Glauber dynamics of a lattice gas on the stack of honeycomb layers

Every site of the stack of honeycomb layers (each site has 3 in-plane bonds and 2 interlayer bonds) has a particle (●) or none (○). A configuration's weight has a factor 2 per in-plane bond with both ends occupied and 1/3 per interlayer bond with both ends occupied. At rate 1 each site is redrawn given the rest. Bound the generator's least nonzero decay rate Δ, for all large periodic systems whose sides are multiples of 6 cells.

All bounds and ranges are rounded outwards (lower limits down, upper ones up). The percentage width comes from the printed bounds.

Dobrushin's bound. A one-site difference between two coupled copies heals at rate 1. It spreads to a neighbour no faster than its influence, the total variation by which it changes that neighbour's law. So Δ ≥ 1 − Σ influence. Throughout, outside neighbours are treated as independent, even if shared or adjacent, which only adds cases. A site's law, as one neighbour (the partner) changes, with one row for each value of its odds:
other neighbours | odds ●:○ without the partner | P(●) if the partner is ●, ○ | influence
in-plane bond (largest only):
in-plane ●●, interlayer ●● | 4:9 | 8/17, 4/13 | 36/221
in-plane ●●, interlayer ●○ | 4:3 | 8/11, 4/7 | 12/77
in-plane ●●, interlayer ○○ | 4:1 | 8/9, 4/5 | 4/45
in-plane ●○, interlayer ●● | 2:9 | 4/13, 2/11 | 18/143
in-plane ●○, interlayer ●○ | 2:3 | 4/7, 2/5 | 6/35
in-plane ●○, interlayer ○○ | 2:1 | 4/5, 2/3 | 2/15
in-plane ○○, interlayer ●○ | 1:3 | 2/5, 1/4 | 3/20
in-plane ○○, interlayer ○○ | 1:1 | 2/3, 1/2 | 1/6
interlayer bond:
in-plane ●●●, interlayer ● | 8:3 | 8/17, 8/11 | 48/187
in-plane ●●●, interlayer ○ | 8:1 | 8/11, 8/9 | 16/99
in-plane ●●○, interlayer ● | 4:3 | 4/13, 4/7 | 24/91
in-plane ●●○, interlayer ○ | 4:1 | 4/7, 4/5 | 8/35
in-plane ●○○, interlayer ● | 2:3 | 2/11, 2/5 | 12/55
in-plane ●○○, interlayer ○ | 2:1 | 2/5, 2/3 | 4/15
in-plane ○○○, interlayer ● | 1:3 | 1/10, 1/4 | 3/20
in-plane ○○○, interlayer ○ | 1:1 | 1/4, 1/2 | 1/4
Here 1 − (3·6/35 + 2·4/15) is −1/21, so it fails.

Pairs. Minus the generator is a sum H of projectors hₓ = 1 − (conditional average over site x), which commute unless adjacent, so H² ≥ H + Σ{h,h′} over bonds. Also {h,h′} ≥ −c(h + h′), with c the two sites' maximal correlation given the rest. The largest distinct values:
bond | their odds without each other | joint weights | c²
in-plane | 2:3, 2:3 | [[8,6], [6,9]] | 36²/(14·15·14·15) = 36/1225
interlayer | 2:1, 2:1 | [[4,6], [6,3]] | 24²/(10·9·10·9) = 16/225
So the largest c on each bond equals the largest influence, and this gains nothing on Dobrushin.

The coefficient of h may depend on the other sites, which h leaves alone. An exact check shows {h,h′} + ah + a′h′ ≥ 0 with these a, listed by the site's odds without its partner, for partner ●, ○:
interlayer bond: 8:3 → 0.225, 0.313; 8:1 → 0.139, 0.316; 4:3 → 0.274, 0.257; 4:1 → 0.206, 0.294; 2:3 → 0.289, 0.197; 2:1 → 0.27, 0.263; 1:3 → 0.335, 0.126; 1:1 → 0.298, 0.227
in-plane bond: 4:9 → 0.168, 0.16; 4:3 → 0.168, 0.147; 4:1 → 0.108, 0.085; 2:9 → 0.123, 0.147; 2:3 → 0.172, 0.172; 2:1 → 0.141, 0.13; 1:9 → 0.083, 0.095; 1:3 → 0.143, 0.177; 1:1 → 0.167, 0.167
Over its bonds, a site's a add up, for example, to 0.313 + 0.139 + 3·0.168 = 0.956 amid in-plane ●●●, interlayer ●○; 2·0.274 + 0.16 + 2·0.123 = 0.954 amid in-plane ●●○, interlayer ●●; 0.257 + 0.206 + 0.147 + 2·0.172 = 0.954 amid in-plane ●●○, interlayer ●○; 2·0.294 + 0.085 + 2·0.141 = 0.955 amid in-plane ●●○, interlayer ○○; 2·0.289 + 2·0.147 + 0.083 = 0.955 amid in-plane ●○○, interlayer ●●; 0.197 + 0.27 + 2·0.172 + 0.143 = 0.954 amid in-plane ●○○, interlayer ●○; 2·0.263 + 2·0.13 + 0.167 = 0.953 amid in-plane ●○○, interlayer ○○. The largest possible sum is 0.956, so Δ ≥ 0.044.

Clusters. A semidefinite program shares the products in H² among the bonds and the connected sets of k sites, so that each set's Σb{h,h′} + Σah is ≥ 0 for every boundary. Then Δ ≥ 1 − Σa, summed over the sets that contain a site.
k | shapes | boundary cases | Δ ≥ (each a constant) | Δ ≥ (each a depends on the neighbours) | unknowns in the latter | seconds
2 | 2 | 81 | fails (≈ −0.048) | 0.0480 | 34 | 0.06
3 | 3 | 927 | fails (≈ −0.010) | 0.0686 | 163 | 2
Without the positive products of non-neighbours, k = 3 gives 0.0626.

Upper bound. Δ ≤ ⟨H²⟩/⟨H⟩ for any test function. Take Σεₓuₓ, with u = 1, 0 on ●, ○ and ε changing sign across interlayer bonds only. With dₓ = hₓuₓ, the ratio is 1 + 2Σ_bonds Re(ε*ε′)⟨dd′⟩/Σ_sites |ε|²⟨d²⟩. Each average lies between its extremes over all boundary conditions of a surrounding patch:
patch | ⟨d²⟩ | ⟨dd′⟩ in-plane | ⟨dd′⟩ interlayer | Δ ≤
10 sites (0.02 s) | 0.146 to 0.212 | −0.033 to −0.0159 | 0.0295 to 0.0516 | 0.497
14 sites (0.04 s) | 0.153 to 0.206 | −0.0315 to −0.0172 | 0.0316 to 0.0496 | 0.443
20 sites (0.7 s) | 0.161 to 0.204 | −0.0299 to −0.0189 | 0.0339 to 0.0475 | 0.390
Per cell, the last is 1 + (−6·0.0189 − 4·0.0339)/(2·0.204). So 0.0686 ≤ Δ ≤ 0.390, a width of 82% of the upper bound.